Four protons and four neutrons in the 0f7/2 shell with a Gaussian force: bounds on the lowest I = 6, T = 0 level

Four protons and four neutrons occupy one j = 7/2 orbit, a finite basis of 16 states, as in the simplest model of ⁴⁸Cr on a ⁴⁰Ca core. In MeV,
H = −2 n₀ − 0.77 n₁ − 0.49 n₂ − 0.83 n₃ − 0.1 n₄ − 0.97 n₅ + 0.08 n₆ − 2.57 n₇,
where n_J counts the pairs of angular momentum J = 0, …, 7 (isospin 1 for even J, 0 for odd). The pair energies come, scaled and rounded, from an attraction ∝ exp(−r²/μ²) in even partial waves, and a repulsion half as strong in odd ones, with μ = 1 in units of the oscillator length. Bound E, the lowest of the 17 levels with total spin I = 6 and isospin T = 0.

Bounds are rounded outwards (lower ones down, upper ones up), and the certificate's collected terms down. Gaps and percentages come from the printed numbers.

⟨H⟩ depends only on the mean n_J ≥ 0, so minimizing it under any conditions that every state obeys bounds E from below. There are 8·7/2 = 28 pairs, so E ≥ 28·(−2.57) = −71.96. Written as a sum over pairs, T² fixes Y = n₀ + n₂ + n₄ + n₆ at T(T + 1)/2 + 3·8·6/8 = 18. Likewise I² fixes X = 2 n₁ + 6 n₂ + 12 n₃ + 20 n₄ + 30 n₅ + 42 n₆ + 56 n₇ at I(I + 1) + 8·6·j(j + 1) = 42 + 756 = 798. These sum rules give −49.92, at n₀ = 37/3, n₆ = 17/3 and n₇ = 10.

The square of the rank-k multipole operator (k = 2, …, 7) can't be negative. Recoupled into pairs, it is G_k = 8 + 2 Σ R_k(J) n_J ≥ 0, with R_k(J) = −8(−1)^J{7/2 7/2 J; 7/2 7/2 k} (a 6j symbol). The isovector one (k ≥ 1) is G′_k = 24 + 2 (Σ_(J even) − 3 Σ_(J odd)) R_k(J) n_J ≥ 0. The SO(5) quasi-spin Casimir gives n₀ = [(8 − v)(14 − v)/4 + t(t + 1)]/8 at seniority v and reduced isospin t. State counting allows (v, t) = (2, 1), (4, 0), (6, 1) and (8, 0), with n₀ = 5/2, 5/4, 3/4 and 0, so n₀ ≤ 5/2.

Of these 14 inequalities the minimum violates eight. Each step imposes the violated one that raises the bound most. Only the closest runners-up are named, and bounds come from the unrounded minima.
1. G₇ = 8 − (12870 n₀ − 10010 n₁ + 6006 n₂ − 2730 n₃ + 910 n₄ − 210 n₅ + 30 n₆ − 2 n₇)/6435 is −16.7 there. Imposing G₇ ≥ 0 gives E ≥ −32.90, at n₀ ≈ 3.68, n₁ ≈ 0.894, n₄ ≈ 14.32 and n₇ ≈ 9.11. In its place, G′₁ (which was −44) would give −35.71, n₀ ≤ 5/2 would give −36.00 and G₅ (which was −18) would give −42.23.
2. G′₂ = 24 + (210 n₀ − 510 n₁ + 98 n₂ − 30 n₃ − 70 n₄ + 330 n₅ − 70 n₆ − 294 n₇)/105 is −8.0 there. Imposing G′₂ ≥ 0 gives E ≥ −30.88, at n₀ ≈ 3.29, n₁ ≈ 0.391, n₄ ≈ 14.71, n₅ ≈ 1.35 and n₇ ≈ 8.26. In its place, G₅ (which was −12) would give −30.97, n₀ ≤ 5/2 would give −31.92 and G′₁ (which was −31) would give −32.10.
3. G₅ = 8 − (6006 n₀ + 286 n₁ − 3146 n₂ + 78 n₃ + 2678 n₄ − 2178 n₅ + 742 n₆ − 98 n₇)/3003 is −10.5 there. Imposing G₅ ≥ 0 gives E ≥ −29.62, at n₀ ≈ 1.251, n₁ ≈ 0.1771, n₂ ≈ 4.345, n₄ ≈ 12.404, n₅ ≈ 1.022 and n₇ ≈ 8.800. In its place, n₀ ≤ 5/2 would give −30.40.
4. G′₁ = 24 − (126 n₀ − 354 n₁ + 102 n₂ − 234 n₃ + 46 n₄ − 18 n₅ − 42 n₆ + 294 n₇)/63 is −34.4 there. Imposing G′₁ ≥ 0 gives E ≥ −29.51, at n₀ ≈ 4.41, n₁ ≈ 2.83, n₂ ≈ 3.59, n₄ ≈ 1.45, n₅ ≈ 0.724, n₆ ≈ 8.55 and n₇ ≈ 6.45. In its place, G₆ (which was −0.49) would give −29.62.
5. Imposing n₀ ≤ 5/2 gives E ≥ −27.24, at n₀ = 5/2, n₁ = 98/45, n₂ = 161/24, n₃ = 49/40, n₆ = 211/24 and n₇ = 475/72. In its place, G₃ (which was −9.5) would give −27.45.
6. G₃ = 8 − (462 n₀ + 286 n₁ + 22 n₂ − 186 n₃ − 202 n₄ + 6 n₅ + 238 n₆ − 98 n₇)/231 is −5.61 there. Imposing G₃ ≥ 0 gives E ≥ −26.49, at n₀ = 5/2, n₁ ≈ 1.564, n₂ ≈ 4.737, n₃ ≈ 1.978, n₄ ≈ 3.226, n₆ ≈ 7.537 and n₇ ≈ 6.458.
Now all 14 hold, and G₇ and G₅ are no longer tight. For a certificate, subtract the conditions with rounded multipliers, collect terms, and give all 28 pairs the lowest coefficient:
H ≥ H − 0.009927 G′₂ − 0.2267 G′₁ − 1.148 (5/2 − n₀) − 0.1335 G₃ − 1.689 (Y − 18) − 0.005352 (X − 798)
≥ 25.0558 − 1.8405 n₀ − 1.8411 n₁ − 1.8407 n₂ − 1.8410 n₃ − 1.8407 n₄ − 1.2231 n₅ − 1.8408 n₆ − 1.8407 n₇
≥ 25.0558 − 28·1.8411 ≥ −26.50. The unrounded certificate, which isn't printed, proves the stronger −26.49.
Leaving out one group at a time, the linear program falls to −30.94 without the G′_k, to −27.45 without seniority and to −27.24 without the odd-rank G_k, and can spare the even-rank G_k.

Trial states in this sector bound E from above. One of greatest G₂, with n_J ≈ 1.28, 1.21, 5.05, 1.73, 4.23, 1.86, 7.45, 5.20, gives E ≤ −22.39. The best I = 6, T = 0 vector in 197 determinants (30 ms), with n_J ≈ 1.92, 1.10, 3.98, 1.90, 4.42, 2.07, 7.68, 4.93, gives E ≤ −22.71. The best vector's excess of 3.79 MeV over −26.50 comes from the certificate's terms (multiplier times value in the unrounded state), led by 0.2267·6.45 for G′₁ (38.6%), 0.618·2.07 for n₅ (33.8%), 1.148·0.583 for (5/2 − n₀) (17.7%), 0.1335·1.95 for G₃ (6.9%) and 0.009927·10.3 for G′₂ (2.7%).

For O of the form a†a†a† (T1) or a†a†a (T2), the three-body terms of O†O + OO† ≥ 0 cancel, which leaves 37 matrix conditions on the n_J, of size ≤ 8. Step 6 violates 19, above all T2 at rank 3/2 and isospin 1/2. That one implies −11 n₀ − 58 n₁ + 35 n₂ + 8 n₃ + 38 n₄ + 153 n₅ − 38 n₆ − 27 n₇ ≥ 0, where step 6 has −275, and this cut alone gives −25.48. With all 37, a minimum (uncertified) has n_J ≈ 2.50, 1.18, 3.70, 1.66, 4.35, 1.82, 7.45, 5.34.
conditions | E ≥ | gap | time
sum rules | −49.92 | 679% | <1 ms
linear program | −26.49 | 94% | 2 ms
+ T1 | −25.42 | 68% | 30 ms
+ T2 | −24.43 | 43% | 70 ms
Gaps to the upper bound are shares of the 4.01 MeV of binding below −18.70, the mean energy of all T = 0 states. So −24.43 ≤ E ≤ −22.71 MeV, with the lower bound from the T2 row, whose own certificate isn't printed.

Nearby spins have these numbers of levels, two lower bounds and upper bound.
I | levels | linear program | + T1, T2 | E ≤
2 | 13 | −26.68 | −24.69 | −24.04
3 | 9 | −25.21 | −23.03 | −20.82
4 | 18 | −26.61 | −24.59 | −23.20
5 | 12 | −25.98 | −23.90 | −22.17
6 | 17 | −26.49 | −24.43 | −22.71
7 | 11 | −24.98 | −22.77 | −21.12
8 | 14 | −25.75 | −23.59 | −21.90
9 | 8 | −24.80 | −22.53 | −21.16
A further trial vector, of unrestricted spin, puts the lowest T = 0 level at or below −25.10. Run on all 16 possible spins, listed or not, the linear program leaves I = 0, 2, 3, 4, 5, 6 or 8 for it, the least bound among the rest being −24.98 at I = 7. Adding T1 and T2 proves that I = 0, the least bound among the rest being −24.69 at I = 2.